The best order of 7 unequal line charges in a linear harmonic trap

7 classical particles move on the x axis: 2 of kind A (charge q = 3, trap energy 1.5x²), 4 of kind B (charge q = 4, trap energy 2x²) and 1 of kind C (charge q = 6, trap energy 3x²). A pair at distance r adds −qq′ ln r. Find the order in the ground state, and enclose its energy E₀.

Bounds, including the cost of other orders, are rounded outwards (lower ones down, upper ones up), and the closest rival's energy down and its slack up. Percentages come from the printed bounds.

Clusters first. Write each trap energy as kx²/2. The k total 28, so Lagrange's identity bounds the trap energy below by Σ_pairs kk′r²/56, and each pair can be minimized alone.
pair | number | energy | best r | minimum
AA | 1 | (9/56)r² − 9 ln r | 5.292 | −10.4949
AB | 8 | (3/14)r² − 12 ln r | 5.292 | −13.9932
AC | 2 | (9/28)r² − 18 ln r | 5.292 | −20.9898
BB | 6 | (2/7)r² − 16 ln r | 5.292 | −18.6576
BC | 4 | (3/7)r² − 24 ln r | 5.292 | −27.9865
So E₀ ≥ −388.32. The sum of a triple's three such pair energies has the minimum (certified as below) ABA −34.855 (×4), ACA −48.138 (×1), ABB −42.167 (×12), ACB −57.538 (×8), BBB −50.428 (×4), BCB −67.813 (×6). Each pair lies in 5 triples, and dividing the total by 5 gives E₀ ≥ −352.50. The 35 clusters of 4, divided by 10, give −328.91. The 21 clusters of 5, divided by 10, give −312.49.

In a fixed order each pair energy is convex in x′ − x, so it lies above its tangent at trial positions, a constant force qq′/r. The particles then decouple. With G the net force on one from the others, minimizing kx²/2 − Gx gives E ≥ E_trial − Σ (kx − G)²/(2k) for that whole order. Take ABBCBBA at −5.59, −3.76, −2, 0, 2, 3.76, 5.59. For each later particle, a row gives the distance, the pair energy and the force on that particle.
A₁ | 1.83, −7.25179, 6.5574 | 3.59, −15.33783, 3.3426 | 5.59, −30.97763, 3.22 | 7.59, −24.32198, 1.581 | 9.35, −26.82452, 1.2834 | 11.18, −21.72714, 0.805
B₂ | 1.76, −9.04502, 9.0909 | 3.76, −31.78605, 6.383 | 5.76, −28.015, 2.7778 | 7.52, −32.28106, 2.1277 | 9.35, −26.82452, 1.2834
B₃ | 2, −16.63553, 12 | 4, −22.18071, 4 | 5.76, −28.015, 2.7778 | 7.59, −24.32198, 1.581
C₄ | 2, −16.63553, 12 | 3.76, −31.78605, 6.383 | 5.59, −30.97763, 3.22
B₅ | 1.76, −9.04502, 9.0909 | 3.59, −15.33783, 3.3426
B₆ | 1.83, −7.25179, 6.5574
particle | G | kx | slack
A₁ | −16.7894 | −16.77 | 6.3×10⁻⁵
B₂ | −15.1054 | −15.04 | 0.00053
B₃ | −7.9253 | −8 | 0.00070
C₄ | 0 | 0 | 0
B₅ | 7.9253 | 8 | 0.00070
B₆ | 15.1054 | 15.04 | 0.00053
A₇ | 16.7894 | 16.77 | 6.3×10⁻⁵
The rows' pair energies sum to −126.44089 − 127.95165 − 91.15322 − 79.39921 − 24.38285 − 7.25179, and the trap adds 166.29470. The minimum for ABBCBBA is therefore in [−290.2875, −290.2849].

trial for ABBCBBA | lower | upper | gap/(Σ_pairs qq′)
equal spacing 1.9 from −5.7, matched to the equilibrium | −291.4 | −289.9 | 0.45%
equilibrium rounded to 0.1 | −290.341 | −290.267 | 0.022%
equilibrium rounded to 0.01 | −290.2875 | −290.2849 | 0.00078%
equilibrium rounded to 0.001 | −290.2854625 | −290.2854547 | 2.3×10⁻⁶%
Here Σ_pairs qq′ = 333. Measured from the final upper bound, the cluster bounds leave 29%, 19%, 12% and 6.7%.

The closest rival, ABBBCBA, taken at −5.6, −3.77, −2.02, −0.36, 1.62, 3.74, 5.58, has the unbalanced forces 0.018, −0.064, −0.014, 0.017, 0.074, −0.065, 0.015, so it can't go below its energy less its slack, −290.154 − 0.002 = −290.156. Certifying all 54 orders (up to reflection) at their equilibria, in interval arithmetic, took 0.09 s. The table has the lowest 14 and the highest two.
rank | order | spacings | E, at least
1 | ABBCBBA | 1.83, 1.77, 2.00, 2.00, 1.77, 1.83 | −290.2854568
2 | ABBBCBA | 1.83, 1.75, 1.66, 1.98, 2.11, 1.84 | −290.155
3 | AABCBBB | 1.62, 1.60, 2.01, 1.99, 1.74, 1.96 | −289.970
4 | ABBCBAB | 1.83, 1.77, 2.00, 1.99, 1.57, 1.75 | −289.938
5 | AABBCBB | 1.61, 1.59, 1.67, 1.98, 2.08, 1.98 | −289.894
6 | ABACBBB | 1.82, 1.58, 1.81, 1.98, 1.73, 1.96 | −289.848
7 | ABBCABB | 1.83, 1.77, 1.99, 1.80, 1.55, 1.96 | −289.835
8 | ABBBCAB | 1.83, 1.75, 1.66, 1.98, 1.91, 1.77 | −289.831
9 | ABCBBAB | 1.84, 2.11, 1.98, 1.66, 1.55, 1.75 | −289.803
10 | AACBBBB | 1.63, 1.94, 1.99, 1.65, 1.72, 1.96 | −289.800
11 | ABABCBB | 1.82, 1.56, 1.48, 1.97, 2.08, 1.98 | −289.748
12 | ABBACBB | 1.82, 1.75, 1.48, 1.78, 2.07, 1.98 | −289.720
13 | ABBBBCA | 1.82, 1.75, 1.65, 1.64, 2.06, 2.22 | −289.704
14 | ABCBABB | 1.84, 2.11, 1.97, 1.47, 1.53, 1.95 | −289.675
53 | BBAABBC | 1.95, 1.51, 1.28, 1.43, 1.67, 2.22 | −287.85
54 | BBBAABC | 1.95, 1.71, 1.44, 1.27, 1.48, 2.21 | −287.82
The first equilibrium's energy is at most −290.2854567. So −290.2854568 ≤ E₀ ≤ −290.2854567, and the ground state is ABBCBBA. Any inequivalent order costs at least 0.13 more, about 0.039% of Σ_pairs qq′.